Entropy of a five-state model with exclusions on the square lattice

Each site of the infinite square lattice is in one of the states a, b, c, d, e. Nearest neighbours may not form the pairs dd, de or ee, in either order. All allowed configurations have weight 1. Bound κ = lim Z^(1/N), where Z sums these weights on a rectangle of N sites with free boundaries. The entropy per site is ln κ.

Bounds are rounded outwards (lower ones down, upper ones up). Gaps and percentages come from the printed numbers.

Let λₙ and μₙ be the growth factors of Z per row on an open strip and on a cylinder, with rows of n sites. Building Z column by column instead uses a matrix S that is symmetric, because the weights are mirror symmetric. Rayleigh's principle for S, with half of a strip as trial vector, gives κ^(n−m) ≥ λₙ/λₘ for odd m < n, and tr Sⁿ gives κⁿ ≤ μₙ for even n (Calkin–Wilf).

Each growth factor is the top eigenvalue of a transfer matrix T. Rows equivalent under spatial symmetry, exchanging d with e, exchanging b with c or exchanging a with b form one class, as do those joined by a slash, which continue alike. Entry (i, j) sums the weights of all rows of class j that can follow one of class i. Rows that are forbidden, or that nothing can follow, are left out.

Strip of 1, on a, d: T = [3 2; 3 0], so λ₁ = (3 + √33)/2 ≈ 4.3723.
Strip of 2, on aa, ab, ad: T = [3 6 12; 3 6 12; 3 6 6], so λ₂ = 18. Closing it changes nothing, so μ₂ = λ₂.
Strip of 3, on aaa/aab/aba/abc, aad/abd, ada/adb, dad/dae: T = [27 36 18 12; 27 18 18 0; 27 36 0 12; 27 0 18 0] maps (56, 41, 45, 31) to (4170, 3060, 3360, 2322), so 4170/56 ≤ λ₃ ≤ 2322/31. Numerically, λ₃ ≈ 74.582.
Cylinder of 3, on aaa/aab/abc, aad/abd: T = [27 54; 27 36], so μ₃ = (63 + 9√73)/2 ≈ 69.948.
Strip of 4, on aaaa/aaab/aaba/aabb/aabc/abab/abac/abba/abbc/abca, aaad/aabd/abad/abbd/abcd, aada/aadb/abda/abdb/abdc, adad/adae/adbd/adbe, daad/daae/dabd/dabe: T = [81 108 108 72 36; 81 54 108 36 0; 81 108 54 36 36; 81 54 54 36 0; 81 0 108 0 0] maps (35, 26, 28, 21, 19) to (10863, 8019, 8595, 6507, 5859), so 8595/28 ≤ λ₄ ≤ 10863/35. Numerically, λ₄ ≈ 308.81.
Cylinder of 4, on aaaa/aaab/aabb/aabc/abab/abac, aaad/aabd/abad/abcd, adad/adae/adbd/adbe: T = [81 216 72; 81 162 36; 81 108 36] maps (14, 11, 9) to (4158, 3240, 2646), so 2646/9 ≤ μ₄ ≤ 4158/14. Numerically, μ₄ ≈ 295.30.

Each eigenvalue lies between a Rayleigh quotient and the largest ratio (Tv)ᵢ/vᵢ of a positive vector (Collatz–Wielandt), and what follows uses those enclosures unrounded, or the exact values. The table takes the best m, and gives the least gap so far in ln κ over the entropy, Δ ≈ 1.42 per site. The time at n = 5 includes finding μ₅.
n | m | κ ≥ | κ ≤ | gap/Δ | time
2 | 1 | 4.1168 | 4.2427 | 2.1% | <0.01 s
3 | 1 | 4.1301 | – | 1.9% | <0.01 s
4 | 3 | 4.1405 | 4.1454 | 0.083% | 0.02 s
5 | 3 | 4.1406 | – | 0.082% | 0.08 s
6 | 5 | 4.14081 | 4.14115 | 0.0058% | 0.6 s
7 | 5 | 4.14082 | – | 0.0056% | 0.5 s
8 | 7 | 4.140821 | 4.140850 | 0.00049% | 17 s

Parity matters here: λ₃/λ₂ = 4.1434 exceeds κ and μ₃^(1/3) = 4.120 is below κ.

Altogether 1.4208940 ≤ ln κ ≤ 1.4209011. Averaging each interaction independently, like Pauling, gives κ ≈ 5 × (21/25)² = 3.5280, whose logarithm lies 11% of Δ below the lower bound.